Band minimum with anisotropic spin–orbit coupling, in a hexagonal lattice with plane group p6mm

A spin-½ particle in the infinite plane has H = p² + p₁σy − 0.5 p₂σx + V, where p₁ and p₂ are the components of −i∇ along ∇x and across it (on the side of ∇y), and

V = 0.8 C₁ + 0.4 C₂
C₁ = cos 2x + cos 2y + cos(2x − 2y)
C₂ = cos 3x + cos 3y + cos(3x − 3y)

The coordinates are the phases bᵢ·r of the cell's reciprocal basis, so ∇² = ∂x² + ∂x∂y + ∂y², with energies in units of ħ²b₁²/2m. Reciprocal vectors G = (h, j) have integer entries, and |G|² = h² + hj + j². Bound its least energy E₁ over all Bloch vectors.

Bounds are rounded outwards (lower ones down, upper ones up), and squared distances are rounded up. Percentages come from the printed numbers.

Term by term V ≥ −(0.8×3 + 0.4×3) = −3.6, and subdividing the cell proves V ≥ v = −1.61. First bound E₀, the least energy of p² + V, whose eigenfunction is positive and so fully symmetric.

function | t = p² | mean square
f₁ = 1 | 0 | 1
f₂ = cos x + cos y + cos(x − y) | 1 | 3/2
f₃ = cos 2x + cos 2y + cos(2x − 2y) | 4 | 3/2
f₄ = cos(3x − 2y) + cos(3x − y) + cos(2x − 3y) + cos(2x + y) + cos(x − 3y) + cos(x + 2y) | 7 | 3
f₅ = cos 3x + cos 3y + cos(3x − 3y) | 9 | 3/2
f₆ = cos(4x − 2y) + cos(2x − 4y) + cos(2x + 2y) | 12 | 3/2
f₇ = cos 4x + cos 4y + cos(4x − 4y) | 16 | 3/2
f₈ = cos(5x − 3y) + cos(5x − 2y) + cos(3x − 5y) + cos(3x + 2y) + cos(2x − 5y) + cos(2x + 3y) | 19 | 3
f₉ = cos 5x + cos 5y + cos(5x − 5y) | 25 | 3/2

C₁f₁ = f₃
C₂f₁ = f₅
Vf₁ = 0.8 f₃ + 0.4 f₅
C₁f₃ = (3/2) f₁ + f₃ + f₆ + (1/2) f₇
C₂f₃ = (1/2) f₂ + (1/2) f₄ + (1/2) f₈ + (1/2) f₉
Vf₃ = 1.2 f₁ + 0.2 f₂ + 0.8 f₃ + 0.2 f₄ + 0.8 f₆ + 0.4 f₇ + 0.2 f₈ + 0.2 f₉

Orthogonal to f₁ and f₃, p² + V ≥ t + v ≥ 1 − 1.61 = −0.61. So E = −0.621 is a lower bound if the Schur complement of p² + V − E on f₁ and f₃ is nonnegative. Each other function lowers that by at most the product of its couplings over t + v − E, which leaves [[a, b], [b, c]], with
a = 0.621 − 0.24/8.011 ≥ 0.591
c = 8.1315 − 0.06/0.011 − 0.12/6.011 − 0.96/11.011 − 0.24/15.011 − 0.12/18.011 − 0.06/24.011 ≥ 2.5446
b = 1.2
As a > 0 and ac ≥ b², E₀ ≥ −0.621. From above, f₁ + u f₃ has energy (2.4 u + 7.2 u²)/(1 + 1.5 u²), and u = −0.16 gives E₀ ≤ −0.192. More functions give −0.2220 ≤ E₀ ≤ −0.2219.

Without V the least energy is min [p² − |p|] = −0.25, so E₁ ≥ −1.860. Multiplying the minimizing spinor plane wave by that eigenfunction gives E₁ ≤ E₀ − 0.25 ≤ −0.471. Completing squares, H = (p₁ + 0.5σy)² + (p₂ − 0.25σx)² − 0.3125 + V. A gauge field, even a matrix one, can't bring the kinetic energy below that of the spinor's modulus, so this diamagnetic inequality gives E₁ ≥ E₀ − 0.3125 ≥ −0.535. Or give a share s of p² to the spin terms and the rest to V, and add the two parts' least energies. These rows include the best of s = 0.1, 0.2, …, 0.9:

s | spin part ≥ | lattice part ≥ | E₁ ≥
0.4 | −0.625 | −0.331 | −0.956
0.6 | −0.417 | −0.436 | −0.853
0.8 | −0.313 | −0.643 | −0.956

V's symmetries that keep the two axes, with the spin turned to match, and time reversal leave 1/4 of the zone, a quadrilateral with corners Γ = (0, 0), M = (1/2, 0), K = (1/3, 1/3) and K′ = (−1/3, 2/3). Keep 218 spinor waves, and use H ≥ p² − |p| − 1.61 on the rest, with |p| ≥ |G| − max |k|, in a Schur complement at energy 0.4, to get a lower matrix. Cut the domain into cells, and let μ be the lower matrix's least eigenvalue at k, which is at most the lowest band there. For any point c, μ − |k − c|² is concave in k, so its least value at the corners bounds the whole cell. With rounded entries, eight triangles give E₁ ≥ −0.483:

corners | μ there | c | squared distance to c | least difference
(−1/6, 1/3), (−1/12, 5/12), K′ | −0.308, −0.321, −0.425 | K′ | 0.084, 0.063, 0 | −0.425
(−1/6, 1/3), (1/6, 1/6), (−1/12, 5/12) | −0.308, −0.411, −0.321 | (1/6, 1/6) | 0.084, 0, 0.063 | −0.411
(−1/12, 5/12), (0, 1/2), K′ | −0.321, −0.328, −0.425 | K′ | 0.063, 0.084, 0 | −0.425
Γ, (1/6, 1/6), (−1/6, 1/3) | −0.264, −0.411, −0.308 | (1/6, 1/6) | 0.084, 0, 0.084 | −0.411
Γ, M, (1/6, 1/6) | −0.264, −0.477, −0.411 | (0.46, 0) | 0.212, 0.002, 0.065 | −0.479
(1/6, 1/6), (0, 1/2), (−1/12, 5/12) | −0.411, −0.328, −0.321 | (0.17, 0.17) | 0.001, 0.082, 0.063 | −0.412
(1/6, 1/6), K, (0, 1/2) | −0.411, −0.425, −0.328 | (0.26, 0.26) | 0.027, 0.017, 0.063 | −0.442
(1/6, 1/6), M, K | −0.411, −0.477, −0.425 | (0.47, 0.06) | 0.072, 0.003, 0.057 | −0.483

Ritz's value at about (0.492, 0.016), found by the bisection below, gives E₁ ≤ −0.476802. The slack is the distance to the best upper bound, as a share of E₀ − E₁ ≈ 0.255. Now bisect the worst cell repeatedly, each half keeping its parent's bound if that is better. Here the corner values and distances aren't rounded.

method | E₁ ≥ | slack | time
diamagnetic | −0.535 | 23% | –
sharing, s = 0.6 | −0.853 | 148% | –
two triangles | −0.508 | 12% | 0.1 s
eight triangles | −0.4797 | 1.1% | 0.6 s
30 triangles | −0.476860 | 0.023% | 2.6 s

So −0.476860 ≤ E₁ ≤ −0.476802. At Γ the band is at least −0.264, so the minimum isn't there. The spin terms gain between 1.01 and 1.02 times what they do without V. At other couplings:

spin–orbit terms times | E₀ − E₁ | without V | a near-best k
0.5 | [0.063, 0.064] | 0.063 | (0.25, 0)
1 | [0.254, 0.255] | 0.250 | (0.49, 0.02)
1.5 | [0.572, 0.573] | 0.563 | (0.25, 0)